The lowest band of a two-dimensional electron in a stepped magnetic field

H = −∂²/∂x² + (−i∂/∂y − A(x))² acts in the continuum plane. The field B = A′ is 1 for x < 0, 0.5 for 0 < x < 0.5, 0 for 0.5 < x < 1.5 and 1 for x > 1.5, and A(0) = 0. Enclose E, the bottom of the spectrum.

Bounds are rounded outwards (lower ones down, upper ones up), and the least values of G and the parabolas' minima are rounded down. Gaps come from the printed numbers.

Here A = x, ½x, 0.25 and x − 1.25 in turn. For ψ = e^(iky)f(x), the potential for f is (A − k)², with lowest level E(k). The commutator of the two velocities gives H ≥ B ≥ 0. Keeping some kinetic energy, H ≥ −0.4375∂²/∂x² + 0.75B, a potential with steps 0.75, 0.375, 0 and 0.75 whose spectrum starts above 0.484.

From above, take f = 21 + 8x − 4x² on −1.5 < x < 3.5, and 0 elsewhere.
x | ∫f² | ∫f′² | ∫Af² | ∫A²f²
−1.5 to 0 | 1359/5 | 312 | −4563/40 | 10287/140
0 to 0.5 | 3859/15 | 56/3 | 8057/240 | 9587/1680
0.5 to 1.5 | 9128/15 | 16/3 | 2282/15 | 1141/30
1.5 to 3.5 | 7936/15 | 992/3 | 6656/15 | 48752/105
The best k is ⟨A⟩ ≈ 0.3092, with energy 0.4000 + 0.3489 − 0.0956, so E ≤ 0.654.

At k = 0.2, for any continuous F, expanding ∫(f′ + Ff)² ≥ 0 bounds E(k) by the least of G = F′ − F² + (A − 0.2)².
x | F | G | least
below −0.5 | −0.45 + 0.9x | 0.7375 + 0.41x + 0.19x² | 0.516
−0.5 to −0.25 | −0.5 + 0.8x | 0.59 + 0.4x + 0.36x² | 0.480
−0.25 to 0 | −0.51 + 0.76x | 0.5399 + 0.3752x + 0.4224x² | 0.472
0 to 0.25 | −0.51 + 0.72x | 0.4999 + 0.5344x − 0.2684x² | 0.499
0.25 to 0.5 | −0.48 + 0.6x | 0.4096 + 0.376x − 0.11x² | 0.496
0.5 to 0.75 | −0.44 + 0.52x | 0.3289 + 0.4576x − 0.2704x² | 0.490
0.75 to 1 | −0.41 + 0.48x | 0.3144 + 0.3936x − 0.2304x² | 0.477
1 to 1.25 | −0.45 + 0.52x | 0.32 + 0.468x − 0.2704x² | 0.482
1.25 to 1.5 | −0.55 + 0.6x | 0.3 + 0.66x − 0.36x² | 0.480
1.5 to 1.75 | −0.67 + 0.68x | 2.3336 − 1.9888x + 0.5376x² | 0.499
1.75 to 2 | −0.67 + 0.68x | 2.3336 − 1.9888x + 0.5376x² | 0.494
2 to 2.25 | −0.67 + 0.68x | 2.3336 − 1.9888x + 0.5376x² | 0.506
2.25 to 2.5 | −0.49 + 0.6x | 2.4624 − 2.312x + 0.64x² | 0.500
above 2.5 | −1.49 + x | 0.8824 + 0.08x | 1.082
So E(0.2) ≥ 0.472, against an uncertified estimate of 0.535. That is weaker than the commutator bound.

Outside −2.5 ≤ k ≤ 2.75, |A − k| ≥ 2.5 for 0 ≤ x ≤ 1.5. Any zero of A − k then has 2.5 magnetic lengths of uniform field on each side. Cut out with Neumann ends, that oscillator starts above 0.98|B|, and the potential is higher everywhere else, so E(k) ≥ 0.98. In between, E(k) − k² is a minimum of functions linear in k, so it's concave and lies above its chords. Fine step potentials bound E(k) at each node:
k | E(k) ≥ | parabola below E back to the last node (rounded) | its minimum
−2.5 | 0.999 | – | –
−1.2 | 0.962 | k² + 3.6715k + 3.9278 | 0.557 at −1.84
−0.4 | 0.704 | k² + 1.2775k + 1.0550 | 0.646 at −0.64
0 | 0.560 | k² + 0.0400k + 0.5600 | 0.559 at −0.02
0.2 | 0.535 | k² − 0.3250k + 0.5600 | 0.533 at 0.16
0.29 | 0.536 | k² − 0.4789k + 0.5908 | 0.533 at 0.239
0.5 | 0.570 | k² − 0.6281k + 0.6340 | 0.535 at 0.31
0.7 | 0.637 | k² − 0.8650k + 0.7525 | 0.570 at 0.5
1.3 | 0.890 | k² − 1.5783k + 1.2518 | 0.629 at 0.79
2 | 0.991 | k² − 3.1557k + 3.3024 | 0.812 at 1.58
2.75 | 0.999 | k² − 4.7393k + 6.4697 | 0.854 at 2.37
The weakest stretch, 0.2 to 0.29, gives E ≥ 0.533.

Finite elements at k = 0.229 give E ≤ 0.534926. Adding nodes where the bound is weakest, with each E(k) bounded to five places:
nodes | weakest k | lower | gap/max abs(B) | seconds
2 | 0.13 | −5.9 | 6.4 | 0.8
4 | −1.16 | −0.8 | 1.3 | 1
7 | 1.99 | 0.41 | 0.12 | 2
11 | 0.24 | 0.53394 | 9.9e-4 | 3
15 | 0.23 | 0.534881 | 4.5e-5 | 4
With 15 nodes, the parabolas stay above the unrounded upper bound outside [0.22, 0.29], so any minimizing k lies there.

At k = 0.229, ⟨x⟩ ≈ 0.86, ⟨(A − k)²⟩ ≈ 0.194 and E″ ≈ 1.0, and the regions hold 0.16547, 0.17988, 0.42098 and 0.23367 of the state (uncertified). The band dips at least 0.465 below the bulk Landau level 1.